Zero-point energy of TeO₂ with the exact kinetic energy

In TeO₂, let ρ₁ and ρ₂ be the vectors from the central Te to the two O atoms, in units of 1.795 Å, and θ the angle between them. Put uᵢ = 1/|ρᵢ|, zᵢ = 1 − uᵢ and d = cos θ + 0.345. With the commonest isotopes and the centre of mass removed, in cm⁻¹,

H = −0.3271(∇₁² + ∇₂²) − (0.2007∇₁ + 0.2007∇₂)² + V₁ + V₂ + 0.3271(u₁² + u₂²)(48400d² + 4800d³) + W,
Vᵢ = 518000zᵢ² − 698000zᵢ³ + 30000000zᵢ⁶,
W = 24000z₁z₂ + 5400(z₁u₁d + z₂u₂d).

The potential was fitted to B3LYP/def2-TZVPP gradients near equilibrium, except for the sixth powers, which were added to keep each Vᵢ above most of its quadratic term. The rounded numbers define H. Bound the lowest of its levels E₀ ≤ E₁ ≤ … with zero angular momentum and no exchange symmetry imposed. All claims are about this model, not about experiment.

Bounds, including any figure marked "at least", are rounded outwards (lower ones down, upper ones up), and the coefficients of inequalities in the safe direction. Gaps and percentages come from the printed bounds.

Three steps lead to a solvable operator below H. The term with the sum of gradients is the central Te atom's kinetic energy, which is nonnegative and is dropped. By Sturm's theorem Vᵢ ≥ 423000zᵢ². And completing squares, 24000z₁z₂ ≥ −12000(z₁² + z₂²) and 5400zᵢuᵢd ≥ −6030zᵢ² − 3700·0.3271uᵢ²d².

At zero angular momentum ψ depends only on the lengths ρᵢ and on c = cos θ, and on ρ₁ρ₂ψ each −∇ᵢ² acts as −∂²/∂ρᵢ² + uᵢ²L², with L² = −∂_c(1 − c²)∂_c. What is left therefore separates, since both bonds see the same angular operator L² + 44700d² + 4800d³. Its lowest levels λ are at least 197.57, 592.89 and 986.62, as found in Legendre polynomials with the potential among high degrees replaced by its minimum.

Each bond is then a Kratzer problem k(−∂²/∂ρ² + λu²) + Dz², with levels D(1 − g/n²) for g = D/k and n = v + ½ + √(g + λ + ¼), v = 0, 1, …. For Te–O, k = 0.3271 and D = 423000 − 12000 − 6030 = 404970, so g ≈ 1238060 and the lowest has n − √g ≈ 0.588890 and an energy of at least 428.32. Adding the two bonds' energies at the same λ, for quanta (v₁, v₂, angular), gives E₀ ≥ 856.64 from (0, 0, 0), E₁ ≥ 1114.74 from (0, 0, 1), E₂ ≥ 1371.64 from (0, 0, 2) and E₃ ≥ 1582.42 from (0, 1, 0) (200 ms).

That bound on E₀ is 158.2 under the best upper bound below, or 16% of E₀. In the best trial state below (uncertified), the central atom's kinetic energy accounts for 56.6 of it, the lowered stretching curves for 78.0 and the cross terms for 20.8; the other 2.8 is gained by relaxing the state.

Now take ρ₁^1188.2 exp(−1187ρ₁) ρ₂^1188.2 exp(−1187ρ₂) (1 − cos θ)^128(1 + cos θ)^63 times a polynomial in ρ₁, ρ₂ and cos θ. All integrals are rational multiples of its norm (3.9 s). The Ritz energy ε is an upper bound, and with E₁ ≥ 1114.74 and the variance σ², Temple's lower bound is ε − σ²/(1114.74 − ε), provided that the denominator is positive.

degree | functions | ε | σ² | Temple's bound | gap/E₀
0 | 1 | 1017.8 | 2110 | 995.9 | 2.2%
2 | 10 | 1015.2 | 547.4 | 1009.6 | 0.55%
4 | 35 | 1014.864 | 4.491 | 1014.818 | 0.0045%
6 | 84 | 1014.8613 | 0.1637 | 1014.8595 | 0.00018%
8 | 165 | 1014.86113 | 0.007482 | 1014.86105 | 7.9×10⁻⁶%
10 | 286 | 1014.86113 | 0.0004916 | 1014.86112 | 9.9×10⁻⁷%

So 1014.86112 ≤ E₀ ≤ 1014.86113 for TeO₂. The harmonic frequencies of this H are 878.47, 867.30 and 289.47, and half their sum, 1017.62, is too high by at least 2.7. The best state has ⟨zᵢ⟩ = 0.00180 and ⟨d⟩ = −0.0013, uncertified.

Gaps and ratios use the printed bounds unless stated. Intermediate decimals and uncertified values are each rounded from full precision. The final lower bound is the row of degree 10.